Two-electron density-matrix bounds for H₂AlPH₂ with P–H at 2.4 Å, (6e, 6o)

The model geometry is Cs, with these bond lengths in Å: Al–P 2.33; Al–H1, Al–H2 1.59; P–H3, P–H4 1.42. Angles: H1–Al–P 119°, H3–P–Al 96°. Dihedrals: H1–Al–P–H3 45°, H2–Al–P–H3 −141°. From there P–H3 and P–H4 are set to 2.4 Å, the pieces moving rigidly. H is the Coulomb Hamiltonian of 6 electrons in the 6 natural orbitals of a ¹A′ CASSCF/def2-SVP solution, with 13 inner orbitals (10 a′, 3 a″) kept full. This finite model is defined by its integrals in double precision, and its lower bounds say nothing about the continuum.

Orbitals (Cs labels; main atomic weights; outer means beyond the valence shells):
1 (a′): on P; P 3s 46%, P 3p 45%
2 (a′): σ(P–H); P 3p 49%, H3/H4 1s 47%
3 (a″): σ(P–H); H3/H4 1s 52%, P 3p 45%
4 (a′): σ*(P–H); H3/H4 1s 51%, P 3p 45%
5 (a″): σ*(P–H); P 3p 52%, H3/H4 1s 47%
6 (a′): partly outer

The determinant Φ with occupations |222000⟩ lies at −584.5392 hartree. E is H's lowest singlet eigenvalue, in millihartree (mEh) from there, and −E will be called the correlation energy. How closely does each positivity condition bound E, and what does it forbid?

Energy bounds are rounded outwards (lower ones down, upper ones up). The gaps and percentages that follow come from the printed numbers, and are rounded down where marked ≥.

⟨H⟩ is linear in the one- and two-electron density matrices (the moments), so its minimum under conditions that every state obeys is a lower bound, here certified in interval arithmetic. The minimizing moments are called the optimum. With annihilators a, occupations n = a†a and their total N, ⟨B†B⟩ ≥ 0 for any linear combination B of monomials aa (D), a†a† (Q) or a†a (G). For aaa (T1) or a†aa (T2), the three-electron terms cancel in ⟨B†B + BB†⟩ ≥ 0. The moments are spin-invariant, and obey the sum rules ⟨X(N − 6)⟩ = ⟨XS_z⟩ = 0 for X = 1 or a†a. So the 6 electrons form 6 singlet and 9 triplet pairs, as do the 6 holes. The 204 distinct moments fill blocks of these sizes.
operators | A′ | A″
D, Q, spin 0 | 13 | 8
D, Q, spin 1 | 7 | 8
G, spin 0 | 20 | 16
G, spin 1 | 20 | 16
T1, spin 1/2 | 36 | 34
T1, spin 3/2 | 8 | 12
T2, spin 1/2 | 112 | 104
T2, spin 3/2 | 44 | 46

H couples Φ by V = 146 mEh to a function with occupations |211110⟩ that lies Δ = 500 above it, so those two alone reach about Δ/2 − √(V² + Δ²/4) = −40. Full CI (95 ¹A′ functions) gives a state Ψ with the leading weights |222000⟩ 0.744, |211110⟩ 0.109, |202200⟩ 0.047, |220020⟩ 0.045, |220200⟩ 0.017, |200220⟩ 0.016 and occupations 1.983, 1.738, 1.730, 0.276, 0.259, 0.015. Ψ proves E ≤ −127.0416 and is numerically exact, so a lower bound's gap to that is its own slack. Among cheaper upper bounds, CISD (31 functions) gives −112.3, CISDT (64 functions) gives −112.6 and CISDTQ (89 functions) gives −126.83.

In the ladder, Pauli caps each spin orbital at one electron. An eigenvalue is the least value of a condition's mean square over B with coefficients of norm 1, and the last column has those below −10⁻⁵ of the next two conditions, at each optimum.
conditions | E ≥ | gap | gap over −E | seconds | eigenvalues
D | −1091 | 963.9584 | 759% | 0.03 | Q −1.6, G −3.6
D+Pauli | −991 | 863.9584 | 680% | 0.03 | Q −1.0, G −3.1
DQ | −234.2 | 107.1584 | 84% | 0.03 | G −0.85, T1 −0.36
DG | −140.99 | 13.9484 | 11% | 0.06 | Q −0.095, T1 −0.096
DQG | −132.85 | 5.8084 | 4.6% | 0.06 | T1 −0.022, T2 −0.037
DQG+T1 | −128.399 | 1.3574 | 1.1% | 0.1 | T2 −0.0057
DQG+T2 | −127.2120 | 0.1704 | 0.13% | 0.6 | T1 −0.00012
DQG+T1+T2 | −127.2024 | 0.1608 | 0.13% | 0.5 | –

D alone lets orbital 1 [on P] hold 2.65 electrons, and Pauli closes 10% of the D gap.

The D+Pauli optimum violates Q, for example on orbital 1 [on P]. For B = a†₁↑a†₁↓, B†B = (1−n₁↑)(1−n₁↓) = 1 − n₁↑ − n₁↓ + n₁↑n₁↓ has the mean 0.007 in Ψ, but −0.876 in that optimum. In all, Q closes 88% of the D+Pauli gap. Imposing this inequality alone gives E ≥ −878, or 15% of the gain from Q.

The DQ optimum violates G, for example on orbitals 2, 3 [σ(P–H)] and 4, 5 [σ*(P–H)]. Take B₁ = a†₅↑a₃↑, B₂ = a†₃↓a₅↓ and B₃ = a†₂↑a₄↑.
rounded mean of | Ψ | DQ
B₁†B₁ = n₃↑(1−n₅↑) = n₃↑ − n₃↑n₅↑ | 0.823 | 0.788
B₂†B₂ = (1−n₃↓)n₅↓ = n₅↓ − n₃↓n₅↓ | 0.087 | 0.207
B₃†B₃ = (1−n₂↑)n₄↑ = n₄↑ − n₂↑n₄↑ | 0.089 | 0.202
B₁†B₂ = a†₃↑a₅↑a†₃↓a₅↓ = a†₃↑a†₃↓a₅↓a₅↑ | −0.212 | −0.425
B₁†B₃ = a†₃↑a₅↑a†₂↑a₄↑ = a†₂↑a†₃↑a₅↑a₄↑ | −0.017 | 0.392
B₂†B₃ = a†₅↓a₃↓a†₂↑a₄↑ = −a†₂↑a†₅↓a₄↑a₃↓ | 0.008 | 0.001
For B = B₁ + B₂ − B₃, the last column gives ⟨B†B⟩ = 0.788 + 0.207 + 0.202 − 2×0.425 − 2×0.392 − 2×0.001 = −0.439, against 0.593 in Ψ. In all, G closes 95% of the DQ gap. Imposing this 3×3 block alone gives E ≥ −218.2, or 16% of the gain from G. All of G on these 4 orbitals gives E ≥ −167.4, or 66% of that gain.

The DG optimum violates Q, for example on orbitals 1 [on P], 3 [σ(P–H)] and 5 [σ*(P–H)]. Take B₁ = a†₅↑a†₅↓, B₂ = a†₃↑a†₃↓ and B₃ = a†₁↑a†₁↓.
rounded mean of | Ψ | DG
B₁†B₁ = (1−n₅↑)(1−n₅↓) = 1 − n₅↑ − n₅↓ + n₅↑n₅↓ | 0.815 | 0.814
B₂†B₂ = (1−n₃↑)(1−n₃↓) = 1 − n₃↑ − n₃↓ + n₃↑n₃↓ | 0.080 | 0.074
B₃†B₃ = (1−n₁↑)(1−n₁↓) = 1 − n₁↑ − n₁↓ + n₁↑n₁↓ | 0.007 | 0.008
B₁†B₂ = a₅↓a₅↑a†₃↑a†₃↓ = a†₃↑a†₃↓a₅↓a₅↑ | −0.212 | −0.260
B₁†B₃ = a₅↓a₅↑a†₁↑a†₁↓ = a†₁↑a†₁↓a₅↓a₅↑ | −0.021 | −0.116
B₂†B₃ = a₃↓a₃↑a†₁↑a†₁↓ = a†₁↑a†₁↓a₃↓a₃↑ | 0.008 | −0.008
For B = B₁ + 2B₂ + 2B₃, the last column gives ⟨B†B⟩ = 0.814 + 4×0.074 + 4×0.008 − 4×0.260 − 4×0.116 − 8×0.008 = −0.426, against 0.295 in Ψ. In all, Q closes 58% of the DG gap. Imposing this 3×3 block alone gives E ≥ −140.09, or 11% of the gain from Q. All of Q on these 3 orbitals gives E ≥ −138.67, or 29% of that gain.

The DQG optimum violates T1, for example on orbitals 2, 3 [σ(P–H)] and 4 [σ*(P–H)]. Take B₁ = a₄↑a₃↓a₃↑ and B₂ = a₄↑a₂↓a₂↑ (braces are anticommutators).
rounded mean of | Ψ | DQG
{B₁†, B₁} = n₃↑n₃↓n₄↑ + (1−n₃↑)(1−n₃↓)(1−n₄↑) = 1 − n₃↑ − n₃↓ − n₄↑ + n₃↑n₃↓ + n₃↑n₄↑ + n₃↓n₄↑ | 0.094 | 0.105
{B₂†, B₂} = n₂↑n₂↓n₄↑ + (1−n₂↑)(1−n₂↓)(1−n₄↑) | 0.029 | 0.001
{B₁†, B₂} = [n₄↑ + (1−n₄↑)]a†₃↑a†₃↓a₂↓a₂↑ = a†₃↑a†₃↓a₂↓a₂↑ | 0.051 | 0.047
In the last column the cross term's size exceeds the Cauchy–Schwarz limit √(0.105×0.001) = 0.010. For B = B₁ − 2B₂, ⟨B†B + BB†⟩ = 0.105 + 4×0.001 − 4×0.047 = −0.079, against 0.006 in Ψ. In all, T1 closes 77% of the DQG gap. Imposing this 2×2 block alone gives E ≥ −132.45, or 9.0% of the gain from T1. All of T1 on these 3 orbitals gives E ≥ −132.44, or 9.2% of that gain.

The DQG optimum violates T2, for example on orbitals 2, 3 [σ(P–H)] and 5 [σ*(P–H)]. Take B₁ = a†₃↓a₅↑a₂↑ and B₂ = a†₂↓a₅↑a₃↑.
rounded mean of | Ψ | DQG
{B₁†, B₁} = n₂↑(1−n₃↓)n₅↑ + (1−n₂↑)n₃↓(1−n₅↑) = n₃↓ − n₂↑n₃↓ + n₂↑n₅↑ − n₃↓n₅↑ | 0.094 | 0.105
{B₂†, B₂} = (1−n₂↓)n₃↑n₅↑ + n₂↓(1−n₃↑)(1−n₅↑) | 0.029 | 0.001
{B₁†, B₂} = −[n₅↑ + (1−n₅↑)]a†₂↑a†₂↓a₃↓a₃↑ = −a†₂↑a†₂↓a₃↓a₃↑ | −0.051 | −0.047
In the last column the cross term's size exceeds the Cauchy–Schwarz limit √(0.105×0.001) = 0.010. For B = B₁ + 2B₂, ⟨B†B + BB†⟩ = 0.105 + 4×0.001 − 4×0.047 = −0.079, against 0.006 in Ψ. In all, T2 closes 97% of the DQG gap. Imposing this 2×2 block alone gives E ≥ −132.38, or 8.3% of the gain from T2. All of T2 on these 3 orbitals gives E ≥ −132.14, or 13% of that gain.

The DQG+T1 optimum violates T2, for example on orbitals 1 [on P], 2 [σ(P–H)], 4, 5 [σ*(P–H)] and 6 [partly outer]. Take B₁ = a†₄↓a₄↑a₂↑, B₂ = a†₅↓a₅↑a₂↑, B₃ = a†₆↓a₆↑a₁↑ and B₄ = a†₁↓a₂↑a₁↑, with {B₁†, B₃} = {B₂†, B₃} = 0.
rounded mean of | Ψ | DQG+T1
{B₁†, B₁} = n₂↑n₄↑(1−n₄↓) + (1−n₂↑)(1−n₄↑)n₄↓ = n₄↓ + n₂↑n₄↑ − n₂↑n₄↓ − n₄↑n₄↓ | 0.061546 | 0.064249
{B₂†, B₂} = n₂↑n₅↑(1−n₅↓) + (1−n₂↑)(1−n₅↑)n₅↓ | 0.049435 | 0.055239
{B₃†, B₃} = n₁↑n₆↑(1−n₆↓) + (1−n₁↑)(1−n₆↑)n₆↓ | 0.002608 | 0.002254
{B₄†, B₄} = n₁↑(1−n₁↓)n₂↑ + (1−n₁↑)n₁↓(1−n₂↑) | 0.001350 | 0.001320
{B₁†, B₂} = [n₂↑ + (1−n₂↑)]a†₄↑a†₅↓a₅↑a₄↓ = a†₄↑a†₅↓a₅↑a₄↓ | −0.053941 | −0.058491
{B₁†, B₄} = −[n₂↑ + (1−n₂↑)]a†₁↓a†₄↑a₄↓a₁↑ = −a†₁↓a†₄↑a₄↓a₁↑ | 0.000789 | 0.000839
{B₂†, B₄} = −[n₂↑ + (1−n₂↑)]a†₁↓a†₅↑a₅↓a₁↑ = −a†₁↓a†₅↑a₅↓a₁↑ | 0.000756 | 0.000805
{B₃†, B₄} = [n₁↑ + (1−n₁↑)]a†₁↓a†₆↑a₆↓a₂↑ = a†₁↓a†₆↑a₆↓a₂↑ | 0.000372 | 0.000525
For B = 10B₁ + 11B₂ + 3B₃ − 14B₄, the last column gives ⟨B†B + BB†⟩ = 100×0.064249 + 121×0.055239 + 9×0.002254 + 196×0.001320 − 220×0.058491 − 280×0.000839 − 308×0.000805 − 84×0.000525 = −0.007155, against 0.072271 in Ψ. In all, T2 closes 88% of the DQG+T1 gap. Imposing this 4×4 block alone gains next to nothing. All of T2 on these 5 orbitals gives E ≥ −128.246, or 13% of the gain from T2.

The optima's moments, here and above, are uncertified. In this selection, n with no arrow counts both spins, and S is an orbital's spin.
rounded mean of | Ψ | DQG+T1+T2 | DQG+T1 | DQG | DQ
n₁ | 1.983 | 1.982 | 1.979 | 1.976 | 1.915
n₂ | 1.738 | 1.737 | 1.734 | 1.724 | 1.590
n₃ | 1.730 | 1.730 | 1.731 | 1.725 | 1.583
n₄ | 0.276 | 0.276 | 0.279 | 0.285 | 0.426
n₅ | 0.259 | 0.260 | 0.262 | 0.271 | 0.420
n₆ | 0.015 | 0.015 | 0.015 | 0.019 | 0.065
a†₄↑a†₄↓a₂↓a₂↑ | −0.216 | −0.216 | −0.223 | −0.244 | −0.416
a†₅↑a†₅↓a₃↓a₃↑ | −0.212 | −0.213 | −0.219 | −0.242 | −0.425
a†₄↑a†₄↓a₃↓a₃↑ | −0.128 | −0.127 | −0.119 | −0.096 | 0.057
S₂·S₃ | −0.081 | −0.082 | −0.088 | −0.080 | 0.016
S₄·S₅ | −0.081 | −0.082 | −0.088 | −0.079 | 0.020

So −127.2024 ≤ E ≤ −127.0416. CISD provably holds at least 112.3/132.85 ≥ 84.5% of the correlation energy by DQG, and 112.3/127.2024 ≥ 88.2% by DQG+T1+T2.